A particle in a floor plan of 14 rectangles

· · · · A · · ·
· B · · C D E F
· G · · H I · ·
J K L M N · · ·

The columns are 2, 4, 1, 1, 3, 3, 1 and 4 wide, and the rows, from the top, 2, 1, 1 and 1 high. Bound the lowest eigenvalue λ of the continuum −∇² in the lettered region, with ψ = 0 on its walls. Where is the coarse lower bound's slack?

Bounds are rounded outwards (lower ones down, upper ones up). Gaps come from the printed bounds.

Enlarging the region lowers λ, so the enclosing 19×5 box gives λ ≥ π²(1/361 + 1/25) ≥ 0.4221. Rounding it into a disc of the same area 42 also lowers it (Faber–Krahn), so λ ≥ 2.4048²π/42 ≥ 0.4325. Along a wall-to-wall chord of length ℓ, the kinetic energy is at least π²/ℓ² per unit probability. Summed over the axis-parallel chords through a point, 1/ℓ² is 1/121 + 1/25 = 146/3025 in C and N; 1/36 + 1/25 = 61/900 in H; 1/121 + 1/9 = 130/1089 in K; 1/25 + 1/9 = 34/225 in A; 1/16 + 1/9 = 25/144 in B and G; 1/121 + 1/4 = 125/484 in D; and no less in E, F, I, J, L and M. So λ ≥ 146π²/3025 ≥ 0.4763.

The inscribed 3×5 rectangle ACHN gives λ ≤ 34π²/225 ≤ 1.492. A better trial state mixes the normalized ground states of two rectangles, each extended by zero: u₁ on ACHN (3×5, level 1.492) and u₂ on CDHI (6×2, level 2.742). Where they overlap, (∫uᵢuⱼ, ∫∇uᵢ·∇uⱼ) is (0.442, 0.297) for u₁u₂. These are rounded to the safe side, and ψ = 5u₁ + u₂ has ∫ψ² ≥ 30.42 and ∫|∇ψ|² ≤ 43.012, so λ ≤ 1.414.

Hersch's method gives each shared edge its own number p, and adds p∫ψ² over that edge to the energy on one side and −p∫ψ² on the other, which changes nothing in total. Each rectangle then separates into intervals with these Robin coefficients at their ends (∞ at walls), and λ is at least the lowest rectangle's level. The table gives each interval's two coefficients and its ground state, with rounded constants and coordinates measured within the rectangle, and adds up the exact levels, each rounded down.

rectangle | x ends: ground state | y ends: ground state | level ≥
A | (∞, ∞): sin(πx/3) | (−0.42, ∞): sin(0.341(2−y)) | 1.096 + 0.116 = 1.212
B | (∞, ∞): sin(πx/4) | (−0.79, ∞): sin(0.777(1−y)) | 0.616 + 0.604 = 1.220
C | (∞, 1.18): sin(0.841x) | (0.12, 0.42): cos(0.705y − 0.17) | 0.706 + 0.497 = 1.203
D | (−1.18, 2.94): sinh(1.18(3−x) + 0.42) | (0.07, ∞): sin(1.61(1−y)) | −1.391 + 2.605 = 1.214
E | (−2.94, 2.94): exp(−2.94x) | (∞, ∞): sin(πy) | −8.644 + 9.869 = 1.225
F | (−2.94, ∞): sinh(2.94(4−x)) | (∞, ∞): sin(πy) | −8.644 + 9.869 = 1.225
G | (∞, ∞): sin(πx/4) | (−0.02, 0.79): cos(0.771y + 0.026) | 0.616 + 0.595 = 1.211
H | (∞, 1.06): sin(0.826x) | (0.89, −0.12): cos(0.724y − 0.89) | 0.683 + 0.523 = 1.206
I | (−1.06, ∞): sinh(1.06(3−x)) | (∞, −0.07): sin(1.52y) | −1.116 + 2.325 = 1.209
J | (∞, −2.94): sinh(2.94x) | (∞, ∞): sin(πy) | −8.644 + 9.869 = 1.225
K | (2.94, −1.14): sinh(1.14x + 0.41) | (∞, 0.02): sin(1.58y) | −1.300 + 2.507 = 1.207
L | (1.14, −2.93): cosh(2.94x + 0.41) | (∞, ∞): sin(πy) | −8.628 + 9.869 = 1.241
M | (2.93, −2.94): cosh(2.94x + 3.2) | (∞, ∞): sin(πy) | −8.644 + 9.869 = 1.225
N | (2.94, ∞): sin(0.944(3−x)) | (∞, −0.89): sin(0.568y) | 0.890 + 0.322 = 1.212

Hence λ ≥ 1.203, set by C. Subdividing tightens this. Each row below uses the optimal p on its grid for the lower bound, and Rayleigh–Ritz with piecewise biquadratic functions for the upper one. Graded parts grow as 1:3:5:… from both ends.

parts per side | numbers p | functions | lower | upper | gap/upper | time
1 | 14 | 29 | 1.208 | 1.328 | 9.0% | 5 ms
2 equal | 84 | 169 | 1.236 | 1.305 | 5.3% | 20 ms
4 equal | 392 | 785 | 1.260 | 1.294 | 2.6% | 30 ms
8 equal | 1680 | 3361 | 1.274 | 1.291 | 1.3% | 0.1 s
8 graded | 1680 | 3361 | 1.2820 | 1.2888 | 0.53% | 0.1 s
16 graded | 6944 | 13889 | 1.2864 | 1.2885 | 0.16% | 0.6 s

The certificate's 1.203 closes 89% of the gap between the chords' 0.4763 and the upper bound 1.2885.

With undivided rectangles, the best p makes all 14 levels equal, and their Lagrange multipliers act as probabilities. On the best trial state the 14 inequalities have a total slack of 1.2885 − 1.208 ≈ 0.081. The shares, uncertified, are:

rectangle | multiplier | trial probability | slack
C | 37.7% | 39.0% | 44.5%
H | 29.5% | 29.7% | 27.5%
A | 21.2% | 22.4% | 8.7%
N | 5.6% | 5.2% | 12.6%
D | 3.0% | 1.9% | 4.0%
I | 2.9% | 1.8% | 2.4%
the other eight together | 0.1% | <0.1% | 0.3%